Closed-walk bounds for the Γ-matrix Kitaev model on the triangle-decorated hyperoctagon lattice, K = (1, 1)

Eight-level systems, each with seven anticommuting Hermitian matrices Γ that square to 1, sit on the infinite hyperoctagon lattice with an extra site joined to both ends of every bond. Its 3D cell has ten sites (A1 to A4, B1 to B6), and A3(0,1,0) is A3 shifted by (0,1,0) cells. Each cell's 18 bonds form two symmetry classes:
class 1, K₁ = 1: A1–A2, A1–A3(0,1,0), A1–A4(0,0,−1), A2–A3, A2–A4, A3–A4(1,0,0) (original bonds, making a connected net)
class 2, K₂ = 1: A1–B1, A1–B2(0,1,0), A1–B4(0,0,−1), A2–B1, A2–B3, A2–B6, A3–B2, A3–B3, A3–B5, A4–B4, A4–B5(−1,0,0), A4–B6 (making a connected net)
A site uses a different Γ for each of its bonds in H = Σ K ΓᵢΓⱼ. Bound the ground-state energy per site, e, without assuming a flux sector.

Bounds are rounded outwards (lower ones down, upper ones up). Gaps come from the printed bounds.

Kitaev's mapping turns H into free Majorana fermions with conserved bond signs uᵢⱼ = −uⱼᵢ = ±1. For the best signs, e = −⟨|ε|⟩/2, averaged over the eigenvalues ε of Mᵢⱼ = iKuᵢⱼ. Row sums show |ε| ≤ 6. The moments μₙ = ⟨εⁿ⟩ count closed walks, and odd loops cancel against their reverses. Let w₁ be the mean product of iu around these loops, from −1 (π flux) to 1:
w₁: A1–A2–A3–A4(1,0,0)–A2(1,0,0)–A1(1,0,0)–A4(1,0,−1)–A3(0,0,−1)–A2(0,0,−1)–A4(0,0,−1), six decagons a cell
With ΣK² = 6 at A1 and 2 at B1,
  μ₂ = 18/5
  μ₄ = 30
  μ₆ = 1506/5
  μ₈ = 16422/5
  μ₁₀ = 187698/5 + 12w₁
  μ₁₂ = 2212278/5 + 720w₁ + 648v
where −1 ≤ v ≤ 1 averages the 270 further loops a cell that 12 steps can trace.

Per cell, M maps the amplitudes of six B sites onto only four A sites, so 1/5 of the modes are zero in every sector. Leaving those out makes μ₀ = 4/5. Cauchy–Schwarz gives e ≥ −√(μ₀μ₂)/2 ≥ −0.8486. An even polynomial that touches t = |ε| from above at 3/2 and 3 uses more:
  8019 + 6075t² − 432t⁴ + 16t⁶ − 13122t = (2t − 3)²(t − 3)²(99 + 36t + 4t²) ≥ 0.
Averaging gives 13122⟨|ε|⟩ ≤ 100722/5 for any flux. So e ≥ −16787/21870 > −0.7676.

For a trial sector, take u = 1 along each bond as listed, but −1 on A1–A3(0,1,0), A2–B3, A4–B4, A2(0,0,1)–B1(0,0,1), A2(0,0,1)–B6(0,0,1) and A3(0,0,1)–B5(0,0,1), repeated by (1,1,0), (1,0,1) and (0,1,1). Then w₁ = −1/3, and this sector has μ₄ = 30 and μ₆ = 1506/5. Hölder's inequality gives e ≤ −√(μ₂³/μ₄)/2 ≤ −0.6235, and polynomials under |ε| of degree 8, 12 and 32 give −0.6932, −0.7152 and −0.7390. An uncertified band sum is −0.7414.

Any even polynomial above |ε| on [0, 6] bounds e from below once every loop is given its worst flux. A linear program picks one of each degree, and Sturm's theorem checks it. The last two columns describe the uncertified optimum, and like the gap they use the loop relations.
degree | loop types | e ≥ | with loop relations | relative gap to −0.7390 | touches at t | w₁
2 | 0 | −0.8486 | −0.8486 | 15% | 2.1 | –
4 | 0 | −0.8227 | −0.8227 | 11% | 2.0, 6.0 | –
6 | 0 | −0.7639 | −0.7639 | 3.4% | 1.3, 3.2 | –
8 | 0 | −0.7610 | −0.7610 | 3.0% | 1.2, 3.2, 6.0 | –
10 | 1 | −0.7497 | −0.7497 | 1.4% | 1.0, 2.5, 3.5 | 1
12 | 16 | −0.7491 | −0.7490 | 1.4% | 0.9, 2.4, 3.5, 6.0 | 1
14 | 77 | −0.7462 | −0.7461 | 0.96% | 0.8, 2.1, 3.2, 3.7 | 0.17
The 224 loop relations at degree 14 are among the linear inequalities that follow when two loops' signs fix that of a third.

The best lower bound is the table's entry for degree 14 with loop relations, from a separate polynomial that isn't printed. So −0.7461 ≤ e ≤ −0.7390. The 0.0071 between the bounds is too wide for this energy argument to fix the sign of w₁.